Casimir inequalities for the spin-(3/2, 1) Heisenberg comb

Each cell n ∈ ℤ has spins aₙ and bₙ of lengths 3/2 and 1 (ħ = 1), and

H = Σₙ [aₙ·aₙ₊₁ − aₙ·bₙ].

Bound the ground-state energy per cell, e, in exact rationals by adding angular momenta.

Bounds and percentage ranges are rounded outwards (lower ends down, upper ends up), but a fraction's decimal after ≈ is rounded to the nearest. The gap and percentages come from the printed bounds.

Averaged over n, let x = ⟨aₙ·aₙ₊₁⟩ and y = ⟨aₙ·bₙ⟩, so that e = x − y. A block here is two groups of spins, with one coupling inside each and one between them. The pairs in a group of total length A add up to [A(A + 1) − Σs(s + 1)]/2, and groups of lengths A ≥ B have a scalar product in [−B(A + 1), AB]. A block's lowest level is a linear inequality on the means, and a linear program combines these.

Single bonds give x ≥ −15/4 and y ≤ 3/2, so e ≥ −15/4 − 3/2 = −21/4 = −5.25.

Blocks of three spins:
- a₂·(a₁ + a₃) ≥ −3/2×(3 + 1), so x ≥ −3 (the last optimum had −15/4).
Then e = x − y ≥ −3 − 3/2 = −9/2 = −4.5. An optimal point is x = −3, y = 3/2. Such blocks of four, five or six gain nothing in x and y alone.

All two-group blocks of up to six among seven consecutive spins (ordered a₁, b₁, a₂, …), with 10 unknowns, stay at −9/2.

From above, take products of blocks in which two groups at full length are coupled to their least total spin. The projection theorem gives the moments, and a bond between blocks has their product. Periods of 1, 2, 3 and 4 cells were searched.
- Single spins, repeated every two cells: point a₁, b₁ up and a₂, b₂ down. Then x = −9/4 and y = 3/2, so e ≤ −15/4 = −3.75.
- Pairs: nothing lower was found.
- Up to five spins, repeated every four cells: couple a₂ + b₂ + a₄ + b₄ (spin 5) with a₃ to total spin 7/2, pointing down, so that, for example, ⟨a₂·a₃⟩ = −27/10, ⟨b₂·a₃⟩ = −9/5, ⟨aᶻ₂⟩ = −7/5, ⟨bᶻ₂⟩ = −14/15 and ⟨aᶻ₃⟩ = 7/6; point a₁, b₁, b₃ up. Then x = (−2×21/10 − 2×27/10)/4 = −12/5 and y = (3×3/2 + 7/6)/4 = 17/12, so e ≤ −229/60 ≈ −3.8167.

Numerically, locally translation-invariant density matrices on 7 spins certify e ≥ −4.262 (2 s for the best cluster tried), and a matrix-product state of bond dimension 32 certifies e ≤ −4.169 (0.8 s). The gap between the rational bounds −9/2 and −229/60 is 0.683, about 16% of |e| ≈ 4.169. By the numerical bounds, the rational lower bound's own error is 34 to 49% of that gap.

The matrix-product state has x = −2.718 and y = 1.451 (uncertified). Its excess over −9/2, which includes its own error, is the sum of each inequality's slack times its multiplier:

inequality | slack | multiplier | product
x ≥ −3 | 0.282 | 1 | 0.282
y ≤ 3/2 | 0.049 | 1 | 0.049

These products, from the rounded means, add up to 0.331.